Free energy of the Blume–Capel model on the bilayer kagome lattice with two types of bond

The infinite bilayer kagome lattice has sites A to F in each cell (x,y). With a bare letter meaning cell 0, the bonds of type 1 are the translates of A–C, A–C(−1,0), A–E, A–E(0,−1), B–D, B–D(−1,0), B–F, B–F(0,−1), C–E, C–E(1,−1), D–F and D–F(1,−1); those of type 2 are the translates of A–B, C–D and E–F. Each site has a spin σ = +1, 0 or −1. The Boltzmann weight has a factor (6/5)^(σᵢσⱼ) for each bond of type 1 and 3^(σᵢσⱼ) for each bond of type 2. Z sums these weights on a box of N sites with free boundaries. Bound p = lim (ln Z)/N, which is −βf per site.

Bounds are rounded outwards (lower ones down, upper ones up). Gaps and percentages come from the printed numbers.

Give the states +, 0, − independent probabilities (5/7, 3/14, 1/14) on every site. By Gibbs–Bogoliubov, p is at least any state's entropy plus its mean log weight, here 0.75894 + (81/98) ln(6/5) + 0.20663 ln 3, so p ≥ 1.1366.

Order the sites by y, then x, then letter, and write the weight as a product of one factor W per site, which depends on that site and on a few earlier ones, its shield. Summing over the last site turns its W into a number R(shield), and so on backwards, so each site multiplies Z by between min R and max R. Moving a positive factor from some sites in one W to their translates in another leaves p unchanged, and can make R more even. Each site is numbered 0, and its shield 1, 2, … is the first k of its list, but always includes those before the semicolon, with which it interacts.
A: C(−1,0), E(0,−1); D(−1,0), F(0,−1), E(1,−1), F(1,−1)
B: A, D(−1,0), F(0,−1); F(1,−1), E(1,−1), F(−1,0)
C: A, E(1,−1); B, F(1,−1), E(2,−1), F(2,−1)
D: C, B, F(1,−1); A, E(1,−1), F(2,−1)
E: C, A; D, B, E(−1,0), F(−1,0)
F: E, D, B; F(−1,0), E(−1,0), F(2,−1)
Shield states are listed up to reversing all spins.

With nothing moved, only the sites that interact with site 0 matter.
A: W = (6/5)^(σ₀σ₁ + σ₀σ₂), so R(++) = 36/25 + 1 + 25/36 = 2821/900, R(+0) = R(0+) = 6/5 + 1 + 5/6 = 91/30, R(+−) = R(00) = 3.
B: W = (6/5)^(σ₀σ₂ + σ₀σ₃) · 3^(σ₀σ₁), so R(+++) = 4.320 + 1 + 0.231 = 5.551, R(++0) = R(+0+) = 4.878, R(++−) = R(+00) = R(+−+) = 4.333, R(+0−) = R(+−0) = 3.900, R(+−−) = 3.563, R(0++) = 3.134, R(0+0) = R(00+) = 3.033, R(0+−) = R(000) = 3 = 3.000.
C: W = (6/5)^(σ₀σ₁ + σ₀σ₂), so R(++) = 36/25 + 1 + 25/36 = 2821/900, R(+0) = R(0+) = 6/5 + 1 + 5/6 = 91/30, R(+−) = R(00) = 3.
D: W = (6/5)^(σ₀σ₂ + σ₀σ₃) · 3^(σ₀σ₁), so R(+++) = 4.320 + 1 + 0.231 = 5.551, R(++0) = R(+0+) = 4.878, R(++−) = R(+00) = R(+−+) = 4.333, R(+0−) = R(+−0) = 3.900, R(+−−) = 3.563, R(0++) = 3.134, R(0+0) = R(00+) = 3.033, R(0+−) = R(000) = 3 = 3.000.
E: W = (6/5)^(σ₀σ₁ + σ₀σ₂), so R(++) = 36/25 + 1 + 25/36 = 2821/900, R(+0) = R(0+) = 6/5 + 1 + 5/6 = 91/30, R(+−) = R(00) = 3.
F: W = (6/5)^(σ₀σ₂ + σ₀σ₃) · 3^(σ₀σ₁), so R(+++) = 4.320 + 1 + 0.231 = 5.551, R(++0) = R(+0+) = 4.878, R(++−) = R(+00) = R(+−+) = 4.333, R(+0−) = R(+−0) = 3.900, R(+−−) = 3.563, R(0++) = 3.134, R(0+0) = R(00+) = 3.033, R(0+−) = R(000) = 3 = 3.000.
Hence, rounding outwards, 3 × 3.000 × 3 × 3.000 × 3 × 3.000 ≤ e^(6p) ≤ 2821/900 × 5.552 × 2821/900 × 5.552 × 2821/900 × 5.552, and 1.098 ≤ p ≤ 1.429.

At k = 2, move factors from 1 of B to 0 of A; 1 of D to 0 of C; 1 of F to 0 of E; 2,3 of B to 0,3 of D and 2,3 of F to 0,2 of D.
A: W = (6/5)^(σ₀σ₁ + σ₀σ₂) · (3/2)^(σ₀²), so R(++) = 54/25 + 1 + 25/24 = 2521/600, R(+0) = R(0+) = 9/5 + 1 + 5/4 = 81/20, R(+−) = R(00) = 2×3/2 + 1 = 4.
B: W = (6/5)^(σ₀σ₂ + σ₀σ₃) · 3^(σ₀σ₁) · (2/3)^(σ₁²) · (8/7)^(σ₂σ₃), so R(+++) = 3.2914 + 0.7619 + 0.1764 ≈ 4.230, R(++0) = R(+0+) = 3.252, R(++−) = R(+−+) = 1.7500 + 0.5833 + 0.1944 ≈ 2.528, R(+00) = 2.889, R(+0−) = R(+−0) = 2.600, R(+−−) = 2.715, R(0++) = 3.582, R(0+0) = R(00+) = 3.033, R(0+−) = 2.625, R(000) = 3.000.
C: W = (6/5)^(σ₀σ₁ + σ₀σ₂) · (4/3)^(σ₀²), so R(++) = 48/25 + 1 + 25/27 = 2596/675, R(+0) = R(0+) = 8/5 + 1 + 10/9 = 167/45, R(+−) = R(00) = 2×4/3 + 1 = 11/3.
D: W = (6/5)^(σ₀σ₂ + σ₀σ₃) · 3^(σ₀σ₁) · (3/4)^(σ₁²) · (7/8)^(σ₀σ₂ + σ₀σ₃), so R(+++) = 2.4806 + 0.7500 + 0.2268 ≈ 3.457, R(++0) = R(+0+) = 3.351, R(++−) = R(+00) = R(+−+) = 3.250, R(+0−) = R(+−0) = 3.155, R(+−−) = 3.066, R(0++) = 3.010, R(0+0) = R(00+) = 3.002, R(0+−) = R(000) = 3 = 3.000.
E: W = (6/5)^(σ₀σ₁ + σ₀σ₂) · (3/2)^(σ₀²), so R(++) = 54/25 + 1 + 25/24 = 2521/600, R(+0) = R(0+) = 9/5 + 1 + 5/4 = 81/20, R(+−) = R(00) = 2×3/2 + 1 = 4.
F: W = (6/5)^(σ₀σ₂ + σ₀σ₃) · 3^(σ₀σ₁) · (2/3)^(σ₁²) · (8/7)^(σ₂σ₃), so R(+++) = 3.2914 + 0.7619 + 0.1764 ≈ 4.230, R(++0) = R(+0+) = 3.252, R(++−) = R(+−+) = 1.7500 + 0.5833 + 0.1944 ≈ 2.528, R(+00) = 2.889, R(+0−) = R(+−0) = 2.600, R(+−−) = 2.715, R(0++) = 3.582, R(0+0) = R(00+) = 3.033, R(0+−) = 2.625, R(000) = 3.000.
Hence, rounding outwards, 4 × 2.527 × 11/3 × 3.000 × 4 × 2.527 ≤ e^(6p) ≤ 2521/600 × 4.230 × 2596/675 × 3.458 × 2521/600 × 4.230, and 1.170 ≤ p ≤ 1.391.

Next, arbitrary moved factors are optimized for each side separately, the lower one by a local search. The upper bound is then the Markov entropy decomposition, which replaces the entropy per site by that of a site given its shield. Gaps are relative to Δ = p − 1.0986, the gain over uniformly random states, which is 0.159 at the midpoint of the best bounds.
k | shield states | p ≥ | p ≤ | gap/Δ | time
2 | 57 | 1.194 | 1.333 | 87% | 0.3 s
3 | 84 | 1.209 | 1.301 | 58% | 0.3 s
4 | 246 | 1.245 | 1.270 | 16% | 0.6 s
5 | 732 | 1.252 | 1.265 | 8.2% | 2 s
6 | 2,190 | 1.2560 | 1.2600 | 2.5% | 21 s

The Bethe approximation, 1.2469, lies 5.7% of Δ below the best lower bound. At k = 4, the upper bound is 1.429 with nothing moved, 1.344 with one-site factors, 1.271 with pairs and 1.270 with triples, as with all factors.

The local distribution that attains the k = 6 upper bound has, uncertified, ⟨σᵢσⱼ⟩ = 0.200 on type 1, ⟨σᵢσⱼ⟩ = 0.505 on type 2 and ⟨σᵢ²⟩ = 0.767, against 0.413, 0.413 and 0.786 in the product state. With an added weight w^(σᵢ²) for each site, w = 5/6 gives p ≤ 1.1238 and w = 6/5 gives p ≤ 1.4032. As p is convex in ln w, with slope ⟨σᵢ²⟩, chords to p ≥ 1.2560 prove 0.725 ≤ ⟨σᵢ²⟩ ≤ 0.808, averaged over sites.